A particle in a convex heptagon

The vertices are A(0, 0), B(4, 0), C(5, 2), D(5, 3), E(4, 5), F(2, 5) and G(0, 3). Bound the lowest eigenvalue λ of the continuum −∇² with hard walls.

Bounds are rounded outwards (lower ones down, upper ones up), and mean energies are rounded up. Gaps and errors come from the printed bounds.

Each side has a linear function d that vanishes on it, and a point's distance from it is d/|∇d|.

side | function | length | value at (5/2, 5/2) | length/distance
AB | d₁ = y | 4 | 5/2 | 8/5
BC | d₂ = y + 8 − 2x | √5 | 11/2 | 10/11
CD | d₃ = 5 − x | 1 | 5/2 | 2/5
DE | d₄ = 13 − 2x − y | √5 | 11/2 | 10/11
EF | d₅ = 5 − y | 2 | 5/2 | 4/5
FG | d₆ = x + 3 − y | 2√2 | 3 | 4/3
GA | d₇ = x | 3 | 5/2 | 6/5

The area is S = 21, the perimeter P = 17.301, and the last column adds up to Q = 7.1515. As d₁ + d₂ + 2d₆ = 14, the inradius is R ≤ 14/(1 + √5 + 2√2) ≤ 2.309. With j = 2.4048255… the first zero of J₀, the classical inequalities for convex regions give:

name | inequality | bound
Hersch | λ ≥ (π/2R)² | 0.4627
Makai | λ ≥ (πP/4S)² | 0.4186
Faber–Krahn | λ ≥ πj²/S | 0.8651
Pólya–Szegő | λ ≤ j²Q/2S | 0.9848
Pólya | λ ≤ (πP/2S)² | 1.675

Next, |∇ψ|² = (∂yψ)² + (∂xψ)². The longest chords in these directions are 5×(0, 1) (between F and (2, 0)) and 5×(1, 0) (between G and D). On a chord t×v, the squared derivative along v costs at least π²/t², so λ ≥ π²(1/25 + 1/25) ≥ 0.7895.

Barta's bound is the infimum of −∇²φ/φ for a positive φ. With φ = d₁^0.9 d₂^0.3 d₃^0.6 d₄^0.3 d₅^0.8 d₆^0.3 d₇^0.8 that ratio is

0.09/d₁² + 1.05/d₂² + 0.24/d₃² + 1.05/d₄² + 0.16/d₅² + 0.42/d₆² + 0.16/d₇² − 0.54/(d₁d₂) + 0.54/(d₁d₄) + 1.44/(d₁d₅) + 0.54/(d₁d₆) − 0.72/(d₂d₃) − 0.54/(d₂d₄) + 0.48/(d₂d₅) + 0.54/(d₂d₆) + 0.96/(d₂d₇) − 0.72/(d₃d₄) + 0.36/(d₃d₆) + 0.96/(d₃d₇) − 0.48/(d₄d₅) + 0.18/(d₄d₆) + 0.96/(d₄d₇) − 0.48/(d₅d₆) − 0.48/(d₆d₇).

Exact Bernstein coefficients on 10 triangles show it to be at least 0.653. At (2.7, 2.5), where d = (2.5, 5.1, 2.3, 5.1, 2.5, 3.2, 2.7), it is 0.6549. This bound is below Faber–Krahn's.

Crouzeix–Raviart elements prove λ₂ ≥ 2.09, so Temple's bound is mean − variance/(2.09 − mean). The trial states are d₁d₂d₃d₄d₅d₆d₇ times a polynomial. The mean energy and variance below belong to the polynomial that is best for Temple, and Rayleigh's upper bound has its own.

degree | terms | mean | variance | Temple | Rayleigh | gap/Rayleigh | time
0 | 1 | 1.167 | 0.586 | 0.532 | 1.167 | 54% | 8 ms
1 | 3 | 1.0511 | 0.414 | 0.652 | 1.008 | 35% | 10 ms
2 | 6 | 1.10325 | 0.3923 | 0.7056 | 0.9542 | 26% | 10 ms
4 | 15 | 1.1313 | 0.3415 | 0.7750 | 0.9218 | 16% | 20 ms
6 | 28 | 1.1366 | 0.3119 | 0.8094 | 0.9119 | 11% | 30 ms
8 | 45 | 1.1404 | 0.2966 | 0.8280 | 0.9084 | 8.9% | 50 ms

Lehmann–Goerisch with 836 quintic finite-element functions gives 0.9056049 ≤ λ ≤ 0.9056063. Measured from the latter, Temple's error at degree 8 is about 28 times Rayleigh's. At D, with 153.4°, ψ grows as r^1.17, but these polynomials as r².